Ising triangular-lattice fragment of five spins with a mode that reaches one spin

With Pauli matrices X, Y, Z, and no cut-off on the quanta, whose energy is the unit,
H = h + a†a + gV(a + a†), g = 0.8,
h = Z₁ + Z₂ + Z₃ + Z₄ + Z₅ + 0.5(Z₁Z₂ + Z₂Z₃ + Z₂Z₄ + Z₂Z₅ + Z₃Z₄ + Z₄Z₅),
V = X₁.
Enclose the lowest energy E.

Bounds, which may include a small safety margin, are rounded outwards (lower ones down, upper ones up). Gaps come from the printed numbers.

h has the lowest level −4.000. With |A|² = A†A, dropping |a + gV|² leaves h − 0.64V² ≥ −4.640, where
V² = 1.
The bound ignores the commutators
C = [h, V] = 2iY₁ + iY₁Z₂,
D = [V, C] = −4Z₁ − 2Z₁Z₂,
C†C = 5 + 4Z₂.

Eigenstates have ⟨[H, Va]⟩ = ⟨(C − V)a − gV²⟩ = 0. Adding cg times this and its adjoint turns the square into |a + g(1 − c)V − gcC|², and leaves h − g²[(1 + c²)V² − c(1 − c)D + c²C†C]. Its lowest level, a lower bound on E for any c, is at least −4.359 at c = 0.1, −4.295 at 0.15, −4.282 at 0.2, −4.321 at 0.25 and −4.410 at 0.3 (near the best of eleven values tried, 9 ms in all). For c = 0.2 the operator is
h − 0.6656V² + 0.1024D − 0.0256C†C = −0.7936 + 0.5904Z₁ + 0.8976Z₂ + Z₃ + Z₄ + Z₅ + 0.2952Z₁Z₂ + 0.5(Z₂Z₃ + Z₂Z₄ + Z₂Z₅ + Z₃Z₄ + Z₄Z₅).

The adiabatic bound works with the coordinate q = (a + a†)/2 instead. The zero-point energy of an oscillator of frequency κ gives a†a ≥ (1 − κ²)q² − (1 − κ)/2, and what is left can be minimized at each q. The lowest level of h + 1.6qV is concave in q, so it lies above its chords, and its slope is at most 1.6 in size. At q = 0, ±0.2, …, ±1 it is at least −4.001, −4.034, −4.131, −4.281, −4.472, −4.694. With κ = 0.55 the worst piece is −3.708 − 0.955q + 0.6975q² − 0.225, at q ≈ 0.685, so E ≥ −4.260. A finer and wider grid gives −4.256 at κ = 0.55, and a coherent state at q = 0 gives E ≤ −3.999.

Ritz gives −4.154 with 1 quantum, −4.1782 with 2 and −4.183515 with 4. From below, E ≥ x if every 32×32 pivot Fₙ = h + n − x − (n + 1)g²VFₙ₊₁⁻¹V is positive, where a completed square shows Fₙ ≥ n/2 for large n. With that and Ritz at 16 quanta, E is in [−4.1835960, −4.1835959] (40 ms). Relative to the shift from h's level (≈ 0.184) the gaps are 248% (square), 53% (commutator) and 39% (adiabatic).

uncertified means | h | D | C†C
lowest level at c = 0 | −4.00 | 6.00 | 9.00
at c = 0.2 | −4.00 | 6.00 | 9.00
Ritz state, with ⟨a†a⟩ ≈ 0.091 | −3.85 | 5.40 | 9.00

As g varies, with the lower bounds on the left:
g | square | commutator (c) | adiabatic (κ) | E | coherent state
0.2 | −4.040 | −4.018 (0.2) | −4.016 (0.97) | [−4.011, −4.010] | −3.999
0.4 | −4.160 | −4.071 (0.2) | −4.061 (0.88) | [−4.042, −4.041] | −3.999
0.6 | −4.360 | −4.159 (0.2) | −4.132 (0.75) | [−4.097, −4.096] | −3.999
0.8 | −4.640 | −4.282 (0.2) | −4.256 (0.55) | [−4.184, −4.183] | −3.999
1.2 | −5.440 | −4.634 (0.2) | −4.776 (0.2) | [−4.522, −4.521] | −4.330
1.6 | −6.560 | −5.434 (0.1) | −5.754 (0.1) | [−5.324, −5.323] | −5.278